Squares of differential operators for a quartic dispersion

(a) On the line, with p = −i d/dx, let H = p⁴ + (1/2)px²p + 3p² + x⁴. Enclose E₀, the infimum of ⟨H⟩.
(b) As in (a), with H = p⁴ + (1/2)px²p + 3p² + 4x⁴.

Bounds are rounded outwards (lower ones down, upper ones up). Gaps and percentages come from the rounded numbers as printed.

(a) H is real, so take ψ real. Products are reduced by parts: ∫fψψ′ = −½∫f′ψ², ∫fψ′ψ″ = −½∫f′ψ′² and ∫fψψ″ = ∫(½f″ψ² − fψ′²).

The squares
  ‖ψ″ − (1/4)x²ψ + (2/3)ψ‖² = ⟨p⁴ + (1/2)px²p − (4/3)p² + (1/16)x⁴ − (1/3)x² − 1/18⟩
  (15/16)‖x²ψ − (32/45)ψ‖² = ⟨(15/16)x⁴ − (4/3)x² + 64/135⟩
  (13/3)‖ψ′ + (8/13)xψ‖² = ⟨(13/3)p² + (64/39)x² − 8/3⟩
  (1/39)‖xψ‖² = ⟨(1/39)x²⟩
add up to ⟨H − 607/270⟩, so E₀ ≥ 607/270 > 2.248.

Mixing xψ′ into the squares does better:
  ‖ψ″ + x²ψ + (25/16)xψ′ + (9/16)ψ‖² = ⟨p⁴ + (113/256)px²p − (43/16)p² + x⁴ − (57/16)x² + 23/16⟩
  (15/256)‖xψ′ + ψ‖² = ⟨(15/256)px²p⟩
  (91/16)‖ψ′ + (72/91)xψ‖² = ⟨(91/16)p² + (324/91)x² − 9/2⟩
  (3/1456)‖xψ‖² = ⟨(3/1456)x²⟩
These add up to ⟨H − 49/16⟩, so E₀ ≥ 49/16 > 3.062.

The state e^(−3x²/8) has ⟨p⁴⟩ = 27/64, ⟨px²p⟩ = 3/4, ⟨p²⟩ = 3/8 and ⟨x⁴⟩ = 4/3, so E₀ ≤ 27/64 + 3/8 + 9/8 + 4/3 = 625/192 < 3.256.

The state (1 + x²/8)e^(−x²/2) has ⟨p⁴⟩ = 179/388, ⟨px²p⟩ = 299/388, ⟨p²⟩ = 77/194 and ⟨x⁴⟩ = 451/388, so E₀ ≤ 179/388 + 299/776 + 231/194 + 451/388 = 2483/776 < 3.200.

So 3.062 ≤ E₀ ≤ 3.200, a gap of 4.7% of the height above the least value of H's Weyl symbol (2.92). Numerically (uncertified) E₀ ≈ 3.1703. On the same scale the lower bounds 2.248 and 3.062 miss it by 32% and 3.7%, and the upper bounds 3.256 and 3.200 by 2.9% and 1.0%.

(b) The squares
  ‖ψ″ − (1/4)x²ψ + (5/8)ψ‖² = ⟨p⁴ + (1/2)px²p − (5/4)p² + (1/16)x⁴ − (5/16)x² − 7/64⟩
  (63/16)‖x²ψ − (59/126)ψ‖² = ⟨(63/16)x⁴ − (59/16)x² + 3481/4032⟩
  (17/4)‖ψ′ + (16/17)xψ‖² = ⟨(17/4)p² + (64/17)x² − 4⟩
  (4/17)‖xψ‖² = ⟨(4/17)x²⟩
add up to ⟨H − 409/126⟩, so E₀ ≥ 409/126 > 3.246.

Mixing xψ′ into the squares does better:
  ‖ψ″ + 2x²ψ + (21/10)xψ′ + (4/5)ψ‖² = ⟨p⁴ + (41/100)px²p − (37/10)p² + 4x⁴ − (47/5)x² + 74/25⟩
  (9/100)‖xψ′ + (2/9)ψ‖² = ⟨(9/100)px²p − 7/450⟩
  (67/10)‖ψ′ + (79/67)xψ‖² = ⟨(67/10)p² + (6241/670)x² − 79/10⟩
  (57/670)‖xψ‖² = ⟨(57/670)x²⟩
These add up to ⟨H − 223/45⟩, so E₀ ≥ 223/45 > 4.955.

The state e^(−2x²/3) has ⟨p⁴⟩ = 4/3, ⟨px²p⟩ = 3/4, ⟨p²⟩ = 2/3 and ⟨x⁴⟩ = 27/64, so E₀ ≤ 4/3 + 3/8 + 2 + 27/16 = 259/48 < 5.396.

The state (1 + x²/3)e^(−5x²/6) has ⟨p⁴⟩ = 1475/1476, ⟨px²p⟩ = 131/164, ⟨p²⟩ = 145/246 and ⟨x⁴⟩ = 423/820, so E₀ ≤ 1475/1476 + 131/328 + 145/82 + 423/205 = 77201/14760 < 5.231.

So 4.955 ≤ E₀ ≤ 5.231, a gap of 5.6% of the height above the least value of H's Weyl symbol (4.94). Numerically (uncertified) E₀ ≈ 5.1909. On the same scale the lower bounds 3.246 and 4.955 miss it by 39% and 4.8%, and the upper bounds 5.396 and 5.231 by 4.2% and 0.81%.